How much charge puts PH¹⁵⁺'s 5gγ level at −50/9?

An electron in ℝ³ has H = −½Δ − λ(15/r_A + 1/r_B) in atomic units, with A and B fixed 1.2 apart. 5gγ is the lowest level with axial angular momentum 4. We enclose the coupling λ at which its energy is −50/9.

Bounds are rounded outwards (lower ones down, upper ones up), and the denominator ⟨P·WP⟩ is rounded down. Gaps come from the printed bounds.

Put ξ = (r_A+r_B)/1.2, η = (r_B−r_A)/1.2 and ψ = (x+iy)⁴e^(−2ξ)P(ξ,η), with AB along z. Times 2r_Ar_B, the equation becomes LP = λWP, with W = 19.2ξ + 16.8η ≥ 2.4 and
LP = −(ξ²−1)(P_ξξ − 4P_ξ) − 10ξ(P_ξ − 2P) − (1−η²)(P_ηη − 4P) + 10ηP_η.
L is symmetric for the weight [(ξ²−1)(1−η²)]⁴e^(−4ξ), under which ξ and η are independent, with ⟨ξ⟩ = 23029/8564, ⟨ξ²⟩ = 132273/17128, ⟨η²⟩ = 1/11, ⟨η⁴⟩ = 3/143, ⟨η⁶⟩ = 1/143, ⟨η⁸⟩ = 7/2431 and ⟨η¹⁰⟩ = 63/46189.

λ is the lowest eigenvalue of this problem, and Temple's bound needs a floor ρ under the second. The values of 1/λ are the eigenvalues of the attraction relative to −½Δ + 50/9. For one charge Z they are (3/10)Z times 1/5 (once), 1/6, 1/7, …, from hydrogen's levels at m = 4. By Weyl's inequality, the sum's second is at most A's second plus B's first. So 1/λ₂ ≤ (9/2)(1/6) + (3/10)(1/5), and ρ = 100/81 will do. Adding the two top ones already gives λ ≥ 25/24.

L acts as
L(1) = 4 + 20ξ − 4η²,
L(η) = 14η + 20ξη − 4η³,
L(η²) = −2 + 26η² + 20ξη² − 4η⁴,
L(η³) = −6η + 40η³ + 20ξη³ − 4η⁵,
so P = 1 + 2η + 2η² + η³ has LP = 20ξ + 22η + 40ξη + 48η² + 40ξη² + 32η³ + 20ξη³ − 8η⁴ − 4η⁵ and WP = 19.2ξ + 16.8η + 38.4ξη + 33.6η² + 38.4ξη² + 33.6η³ + 19.2ξη³ + 16.8η⁴.
Then ⟨P·LP⟩/⟨P·WP⟩ ≈ 114.355/108.308, the mean, is between 1.0558 and 1.0559, so λ ≤ 1.0559. The residual f = LP − 1.06WP is
−0.352ξ + 4.192η − 0.704ξη + 12.384η² − 0.704ξη² − 3.616η³ − 0.352ξη³ − 25.808η⁴ − 4η⁵.
Averaged over η, f² is about 1.589 − 0.9495ξ + 0.2357ξ², and its exact coefficients give ⟨f²⟩ ≤ 0.856. The variance is at most ⟨f²/W⟩/⟨P·WP⟩, and W ≥ 2.4 puts that under 0.856/(2.4×108.308) ≤ 0.00330. Temple's bound, mean − variance/(ρ − mean), is λ ≥ 1.0558 − 0.00330/(100/81 − 1.0559) ≥ 1.037, still short of 25/24.

Goerisch's device recovers what W ≥ 2.4 wastes: for any polynomial w, ⟨f²/W⟩ ≤ 2⟨fw⟩ − ⟨Ww²⟩ + ⟨(f−Ww)²⟩/2.4. From 0.357 at w = 0, the best w of degrees (0,1) in ξ and η gives 0.199 (λ ≥ 1.0455), (1,2) gives 0.167 (λ ≥ 1.0471), (1,4) gives 0.0205 (λ ≥ 1.0547), (2,6) gives 0.0167 (λ ≥ 1.0549) and (4,8) gives 0.0161 (λ ≥ 1.0549).

At w = 0, dropping any term but the 1 from 1 + 2η + 2η² + η³ leaves only λ ≤ 1.11 without 2η, only λ ≤ 1.08 without 2η² and [0.93, 1.06] without η³.

Lehmann's method maximizes Temple's bound over all P of given degrees in ξ and η, still with ρ = 100/81. The small w has the same degrees as P, and the large w, which the gap refers to, one more in ξ and two more in η. Each row raises whichever degree turns out to help more.
degrees | λ ≥ (small w) | λ ≥ (large w) | λ ≤ | gap/λ | time
(0,0) | none | 0.974 | 1.113 | 13% | 2 ms
(0,1) | 0.918 | 1.046 | 1.065 | 1.8% | 3 ms
(0,2) | 1.0347 | 1.0535 | 1.0565 | 0.28% | 4 ms
(0,3) | 1.05166 | 1.05511 | 1.05561 | 0.047% | 6 ms
(0,4) | 1.05402 | 1.05535 | 1.05556 | 0.020% | 9 ms
(1,4) | 1.055329 | 1.055474 | 1.055508 | 0.0032% | 30 ms
(2,4) | 1.055414 | 1.055488 | 1.055507 | 0.0018% | 60 ms
(2,5) | 1.0554879 | 1.0555009 | 1.0555040 | 0.00029% | 80 ms
(3,5) | 1.05549808 | 1.05550287 | 1.05550384 | 9.2×10⁻⁵% | 0.2 s

By scaling, charges 15 and 1 at the distance 1.2λ have the energy (−50/9)/λ². By the virial theorem, distance times energy falls as they part, so PH¹⁵⁺ at 1.2 has 5gγ above (−50/9)/1.055502 ≥ −5.264.